The critical coupling of a confined well on the line

(a) A particle on the line is kept in |x| < 1, with ψ = 0 at |x| = 1. It has H = p² − λv, with ħ = 1 and v = 1 + x². Enclose the coupling λ₁ above which it has a negative level.
(b) As in (a), with v = 1 + |x|³.

Bounds are rounded outwards (lower ones down, upper ones up), and β is rounded up. Gaps and percentages come from the rounded numbers as printed.

(a) The lowest state f is even, so work on 0 < x < 1. The wall sets f(1) = 0. Let G invert f ↦ −f″; here Gxⁿ = (1 − xⁿ⁺²)/((n + 1)(n + 2)). Then 1/λ₁ is the top eigenvalue of the positive Birman–Schwinger operator K = Gv. The trace of K is (Gv)(0) = 1/2 + 1/12 = 7/12, so λ₁ ≥ 12/7 > 1.71428.

For f > 0 and g = Kf, −g″ = vf, so Barta's inequality and the Rayleigh quotient of g give inf f/g ≤ λ₁ ≤ ∫vfg/∫vg². Integrals use ∫xⁿ = 1/(n + 1) with the weight.

With f = 1 − x², vf = 1 − x⁴ and g = (1/30)h, where h = 14 − 15x² + x⁶.
  (14 − x² − x⁴)(f/g − 15/7) = 15x²/7 + 15x⁴/7 ≥ 0
  ∫vfh = 14 − 5 − 14/5 + 16/7 − 1/11 = 3232/385
  ∫vh² = 196 − 224/3 − 39 + 253/7 − 2/9 − 30/11 + 1/13 + 1/15 = 5210368/45045
So λ₁ ≥ 15/7 > 2.14285 and λ₁ ≤ 30·(3232/385)/(5210368/45045) < 2.17726.

By the trace, K's other eigenvalues are at most 7/12 − 81412/177255 ≤ 0.13 = β. This f has ∫vf² = 1 − 1/3 − 1/5 + 1/7 = 64/105, and Temple's inequality for K gives λ₁ ≥ (∫vfg − β∫vf²)/(∫vg² − β∫vfg) = (1616/5775 − 0.13·(64/105))/(1302592/10135125 − 0.13·(1616/5775)) > 2.17688.

So 2.17688 ≤ λ₁ ≤ 2.17726, a gap of 0.017% of λ₁ itself. Numerically (uncertified) λ₁ ≈ 2.177128. On the same scale the lower bounds 1.71428, 2.14285 and 2.17688 miss it by 21%, 1.6% and 0.011%, and the upper by 0.0061%.

(b) The trace of K is (Gv)(0) = 1/2 + 1/20 = 11/20, so λ₁ ≥ 20/11 > 1.81818.

With f = 1 − x², vf = 1 − x² + x³ − x⁵ and g = (1/420)h, where h = 186 − 210x² + 35x⁴ − 21x⁵ + 10x⁷.
  (186 + 186x − 24x² − 24x³ + 11x⁴ − 10x⁵ − 10x⁶)(f/g − 70/31) = 1680x²/31 + 1680x³/31 − 770x⁴/31 + 700x⁵/31 + 700x⁶/31 = (700/31)x⁴(x + 1/2)² + x³(1680/31 − 945x/31) + 1680x²/31 ≥ 0
  ∫vfh = 186 − 132 + 93/2 + 49 − 139/2 − 5 + 69/2 − 7/3 − 9/2 + 31/11 − 10/13 = 44923/429
  ∫vh² = 34596 − 26040 + 8649 + 11424 − 14322 − 2100 + 17415/2 − 6587/9 − 2037 + 12981/11 + 1925/12 − 6090/13 + 63/2 + 160/3 − 105/4 + 50/9 = 16372181/858
So λ₁ ≥ 70/31 > 2.25806 and λ₁ ≤ 420·(44923/429)/(16372181/858) < 2.30485.

By the trace, K's other eigenvalues are at most 11/20 − 2338883/5390760 ≤ 0.12 = β. This f has ∫vf² = 1 − 2/3 + 1/4 + 1/5 − 1/3 + 1/8 = 23/40, and Temple's inequality for K gives λ₁ ≥ (∫vfg − β∫vf²)/(∫vg² − β∫vfg) = (44923/180180 − 0.12·(23/40))/(2338883/21621600 − 0.12·(44923/180180)) > 2.30430.

So 2.30430 ≤ λ₁ ≤ 2.30485, a gap of 0.024% of λ₁ itself. Numerically (uncertified) λ₁ ≈ 2.304648. On the same scale the lower bounds 1.81818, 2.25806 and 2.30430 miss it by 21%, 2.0% and 0.015%, and the upper by 0.0088%.